Second-order bounds on the π population of C3 in CH₂CHCHCHS

C₄H₅S is the planar all-trans zigzag CH₂–CH–CH–CH–S, numbered 1 to 5 in that order. Its chain bonds lie in the yz plane at ±30° to +y, with the even atoms towards +z, and all its angles are 120°. It has C1–C2 = 1.36, C2–C3 = 1.43, C3–C4 = 1.40, C4–S5 = 1.69 and C–H = 1.09 Å. Ĥ is the Coulomb Hamiltonian of 5 π electrons (40 more are frozen) in 5 orbitals: π₁² π₂² π₃¹ of Hartree–Fock (ROHF) in cc-pVDZ, and the 2 virtual π combinations closest to the STO-3G space. Its rounded integrals define a finite-basis problem, not the continuum one. Energies are in Eh, with totals counted from E(ROHF) = −551.860 Eh. The spin-averaged Fock levels are π₁ −0.471 (31% on C3), π₂ −0.368 (33% on C1), π₃ −0.161 (75% on S5), π₄ 0.193 (33% on C1) and π₅ 0.357 (35% on C2). Percentages are uncertified weights of orbitals on atoms and, below, of vectors in excitations i → a of the ROHF determinant (only the largest are listed).

ψ is the lowest of 75 ²A″ states (in Cs), and A is the π population of C3, the number of electrons in its atomic orbital. Operators are projected on these states. Atomic orbitals are the valence STO-3G functions, projected on the active orbitals and Löwdin-orthogonalized. Enclose ⟨A⟩ in ψ with a width quadratic in the error of the trial states φ: Ritz vectors in the Hartree–Fock determinant's Krylov spaces. A sharp floor under the second level may be used. Bounds are rounded outwards. Widths are taken from the printed bounds; other table entries, intermediate steps and diagnostics use unrounded values.

As exceptions, shares of the width and ratios quoted in the text come from the printed numbers. The bound s on the sine of φ's angle to ψ is rounded up.

The one-electron matrix of A has the rounded eigenvalues 0 (×4), 1. Filling the unrounded ones from either end with 3 up spins and 2 down spins gives A₋ = 0 ≤ A ≤ A₊ = 2. The second ²A″ level (45% π₂ → π₃), rounded down, is β = 0.057. A verified Cholesky factorization of Ĥ − β plus a rank-one term proves that only ψ lies below it (this step needs the whole matrix, and is not timed below). Let E and a be the means in φ, r = (Ĥ − E)φ, σ = ‖r‖ and f = (A − a)φ. By Temple and Eckart, the sine of φ's angle to ψ is at most s = σ/√(σ² + (β − E)²).

For x ⊥ φ, subtracting [Ĥ, |x⟩⟨φ| − |φ⟩⟨x|] from A leaves ⟨A⟩ unchanged since ψ is an eigenstate (the hypervirial theorem). In φ, the mean becomes a′ = a − 2⟨r, x⟩ and the spread ρ = ‖f − Kx‖, where K is Ĥ − E projected off φ. Splitting ψ along and across φ then puts ⟨A⟩ between a′ ∓ 2sρ + s²(A∓ − a′ ∓ 2σ‖x‖), and solving Kx ≈ f removes the term linear in s.

Krylov 8 has E = −0.0552 and σ = 0.004954, so s = 0.004954/√(0.004954² + 0.1122²) ≈ 0.045. It has a = 0.90610, ‖f‖ = 0.5652 and ⟨r, f⟩ = 0.000256. On f, K has mean 0.50653 and root mean square 0.52231, so the best multiple is x = (0.50653/0.52231²) f = 1.86 f, with ρ = 0.5652×√(1 − (0.50653/0.52231)²) ≈ 0.138. With x minimizing ρ among m vectors f, Kf, …:
m | ms | ρ | ‖x‖ | a′ | 2sρ | lower | upper
0 | – | 0.565 | 0 | 0.90610 | 0.0498 | 0.85 | 0.96
1 | 0.7 | 0.138 | 1.05 | 0.90515 | 0.0122 | 0.891 | 0.920
2 | 2 | 0.0627 | 1.19 | 0.90442 | 0.00553 | 0.897 | 0.913
4 | 4 | 0.0184 | 1.27 | 0.90398 | 0.00162 | 0.9005 | 0.9078
8 | 6 | 0.00186 | 1.28 | 0.90388 | 0.000164 | 0.9019 | 0.9062
16 | 9 | 2.33×10⁻⁵ | 1.28 | 0.90389 | 2.05×10⁻⁶ | 0.9021 | 0.9061

At m = 8 the bounds are 0.90388 − 0.000164 − 0.00194×(0.904 + 0.013) and 0.90388 + 0.000164 + 0.00194×(1.096 + 0.013). The two terms in ρ are then 7.6% of the width, against 91% at m = 0. The last x is 25% π₁ → π₅, 24% π₁ → π₃ and 16% π₁ → π₄, and its largest contributions to a′ − a are −0.0010 (π₃ → π₄), −0.00093 (π₁ → π₃) and −0.00065 (π₂ → π₃).

Diagonalization gives 0.903918, from which these errors are counted. Each row uses the first m within 15% of its best width (before clipping to A's range), and the last column divides its width by 0.0426, the distance from ROHF's 0.8613 to the uncertified true 0.9039 (A₋ or A₊ marks a bound no better than that):
φ | dimension | σ | s | error of a | of the last a′ | width at m = 0 | m used | lower | upper | relative width
ROHF | 1 | 0.186 | 0.957 | −0.043 | 0.0062 | 2.0 | 2 | A₋ | A₊ | 47
Krylov 2 | 2 | 0.0719 | 0.569 | −0.036 | 0.00092 | 2.0 | 4 | 0.51 | 1.36 | 20
Krylov 4 | 4 | 0.0215 | 0.190 | −0.011 | −0.00028 | 0.51 | 8 | 0.868 | 0.947 | 1.9
Krylov 6 | 6 | 0.00954 | 0.0849 | 0.0021 | −7.2×10⁻⁵ | 0.21 | 8 | 0.896 | 0.913 | 0.40
Krylov 8 | 8 | 0.00495 | 0.0441 | 0.0022 | −2.8×10⁻⁵ | 0.11 | 8 | 0.9019 | 0.9062 | 0.10
Krylov 12 | 12 | 0.000351 | 0.00313 | 1.4×10⁻⁵ | −6.0×10⁻⁸ | 0.0072 | 16 | 0.903908 | 0.903929 | 0.00049

From Krylov 2 to Krylov 12, s falls 180-fold, the plain width 280-fold and the corrected one 40000-fold. The ROHF value, 0.8613213, is first excluded by Krylov 4, and Krylov 12 proves that correlation in this space raises ⟨A⟩ by 0.042586 to 0.042608. Of the uncertified shift, 0.0426, changes of occupation (chiefly π₁ −0.057, π₂ −0.098, π₃ −0.010, π₄ +0.112 and π₅ +0.052) supply 0.0117. The other 0.0309 is off-diagonal, A_pq times the density matrix, with its largest terms from π₃–π₄ (2×0.160×0.0978 ≈ 0.031), π₃–π₅ (2×0.235×0.0293 ≈ 0.014) and π₂–π₃ (2×0.0774×(−0.0526) ≈ −0.0081).

Changing C1–C2 from 1.36 Å, with new orbitals, Krylov 12 gives:
C1–C2 | ROHF | range | s | m | ρ | a′ | lower | upper
1.20 Å | 0.853 | [0, 2] | 0.0019 | 16 | 2.2×10⁻⁵ | 0.8957854 | 0.8957821 | 0.8957895
1.50 Å | 0.87 | [0, 2] | 0.0056 | 16 | 3.7×10⁻⁵ | 0.914614 | 0.914585 | 0.914649
1.60 Å | 0.879 | [0, 2] | 0.011 | 16 | 3.4×10⁻⁵ | 0.92605 | 0.92594 | 0.92617

So ⟨A⟩ rises at each step from 1.20 Å to 1.60 Å.